Temple and Lehmann bounds for the tanh-regularized Coulomb potential in two dimensions, |m| = 1

In the continuum in two dimensions, H = −½∇² + V(r) in atomic units, with V(r) = −tanh(0.02r)/r. Bound the lowest level E with |m| = 1, using N-term polynomials in r times r^(3/2) e^(−0.06r) or in r² times r^(3/2) e^(−0.0009r²) as reduced radial functions. Errors are relative to the binding energy.

Bounds are rounded outwards (lower ones down, upper ones up), and Temple's parameter ρ is rounded down; the bound on V may have an extra margin. Errors and the gap come from the printed numbers.

Temple's bound, E ≥ ⟨H⟩ − σ²/(ρ − ⟨H⟩) with σ² = ⟨H²⟩ − ⟨H⟩², follows from (H − E)(H − ρ) ≥ 0. It needs a ρ above ⟨H⟩ and no higher than the rest of this sector's spectrum. Interval arithmetic shows V + 0.375/r² ≥ −0.0076674 + 0.0000735/sinh²(0.014r) − 0.012936 sech²(0.014r). That Pöschl–Teller potential, a constant plus ½[α²s(s − 1)/sinh²(αr) − α²b(b + 1) sech²(αr)] with α = 0.014, s = 1.5 and b = 11, adds ½[−α²(b − s − 2n)²] to that constant for n nodes. It therefore has its second level at −0.0076674 + ½[−(0.014·7.5)²] ≈ −0.013180, so take ρ = −0.0132. For reference, node counting gives −0.0158357246 < E < −0.0158357245. The tables give the N-term Ritz upper bound, that state's variance and Temple bound, and Lehmann's lower bound. Brackets give errors from the middle of the node count's interval.

For u = r^(3/2) e^(−0.06r), Hu/u = 0.09/r − 0.0018 − tanh(0.02r)/r. ⟨1/r⟩ = 1/25 = 0.04 and ⟨tanh(0.02r)/r⟩ ≈ 0.0173322, so ⟨H⟩ ≈ −0.0155322. The square is 0.0081/r² − 0.000324/r + 0.00000324 − 0.18 tanh(0.02r)/r² + 0.0036 tanh(0.02r)/r + tanh²(0.02r)/r², so ⟨H²⟩ ≈ 0.0000194400 − 0.0000129600 + 0.0000032400 − 0.0001315037 + 0.0000623959 + 0.0003044613 ≈ 0.000245074 and σ² ≈ 3.825×10⁻⁶. Temple subtracts (3.825×10⁻⁶)/0.002332 ≈ 0.001640.
With u normalized and ru added, the matrices of 1, H and H² are S ≈ [[1, 33.3333], [33.3333, 1388.89]], H ≈ [[−0.0155322, −0.514318], [−0.514318, −20.2569]] and G ≈ [[0.000245074, 0.00796017], [0.00796017, 0.300943]]. From the unrounded entries, Ritz's equation is λ² + 0.0271495λ + 0.000180400 ≈ 0. Lehmann's bound, the best Temple bound in the span, is the root below ρ of det(G − ρH − λ(H − ρS)), here λ² + 0.0181216λ + 0.0000269439 ≈ 0.
N | Ritz | its σ² | its Temple bound | Lehmann
1 | −0.01553 (1.9%) | 3.82×10⁻⁶ | −0.0172 (8.6%) | −0.0172 (8.6%)
2 | −0.01554 (1.9%) | 4.55×10⁻⁶ | −0.0175 (11%) | −0.01649 (4.1%)
3 | −0.015744 (0.58%) | 8.00×10⁻⁷ | −0.01606 (1.4%) | −0.015936 (0.63%)
4 | −0.015822 (0.087%) | 3.70×10⁻⁷ | −0.01597 (0.85%) | −0.015895 (0.37%)
6 | −0.0158292 (0.041%) | 1.91×10⁻⁷ | −0.015902 (0.42%) | −0.015855 (0.12%)
8 | −0.01583543 (0.0019%) | 2.17×10⁻⁸ | −0.0158437 (0.050%) | −0.0158388 (0.019%)
At N = 8 (1.8 s), the Ritz state's innermost 1% of probability carries 79% of σ², and its outermost 1% carries 6%.

For u = r^(3/2) e^(−0.0009r²), Hu/u = 0.0036 − 0.00000162r² − tanh(0.02r)/r. ⟨r²⟩ = 10000/9 ≈ 1111.11111 and ⟨tanh(0.02r)/r⟩ ≈ 0.0176275931, so ⟨H⟩ ≈ −0.0158275931. The square is 0.00001296 − 0.000000011664r² + 0.0000000000026244r⁴ − 0.0072 tanh(0.02r)/r + 0.00000324r tanh(0.02r) + tanh²(0.02r)/r², so ⟨H²⟩ ≈ 0.000012960000 − 0.000012960000 + 0.000004860000 − 0.000126918671 + 0.000059995548 + 0.000312624699 ≈ 0.000250561576 and σ² ≈ 4.887×10⁻⁸. Temple subtracts (4.887×10⁻⁸)/0.002628 ≈ 0.00001860.
Adding r²u gives S ≈ [[1, 1111.11], [1111.11, 1851850]], H ≈ [[−0.0158276, −17.5171], [−17.5171, −27070.7]] and G ≈ [[0.000250562, 0.276487], [0.276487, 400.879]]. From the unrounded entries, Ritz's equation is λ² + 0.0282756112λ + 0.000197014436 ≈ 0. Lehmann's is λ² + 0.027978630λ + 0.00019225982 ≈ 0.
N | Ritz | its σ² | its Temple bound | Lehmann
1 | −0.0158275 (0.052%) | 4.89×10⁻⁸ | −0.015847 (0.071%) | −0.015847 (0.071%)
2 | −0.015829878 (0.037%) | 3.873×10⁻⁸ | −0.0158447 (0.057%) | −0.0158444 (0.055%)
3 | −0.015835640 (0.00053%) | 1.04×10⁻⁹ | −0.01583604 (0.0020%) | −0.01583603 (0.0019%)
4 | −0.015835681 (0.00028%) | 5.39×10⁻¹⁰ | −0.01583589 (0.0010%) | −0.01583588 (0.00098%)
6 | −0.01583572400 (3.5×10⁻⁶%) | 9.58×10⁻¹² | −0.0158357277 (0.000020%) | −0.0158357275 (0.000019%)
At N = 6 (1.9 s), the Ritz state's innermost 1% of probability carries 8% of σ², and its outermost 1% carries 42%. The node count's ρ = −0.01252 would take Lehmann's bound to −0.0158357264 (0.000012%).

With ρ = −0.0132, the tables give at best −0.0158357275 ≤ E ≤ −0.01583572400, a gap of 0.000022%.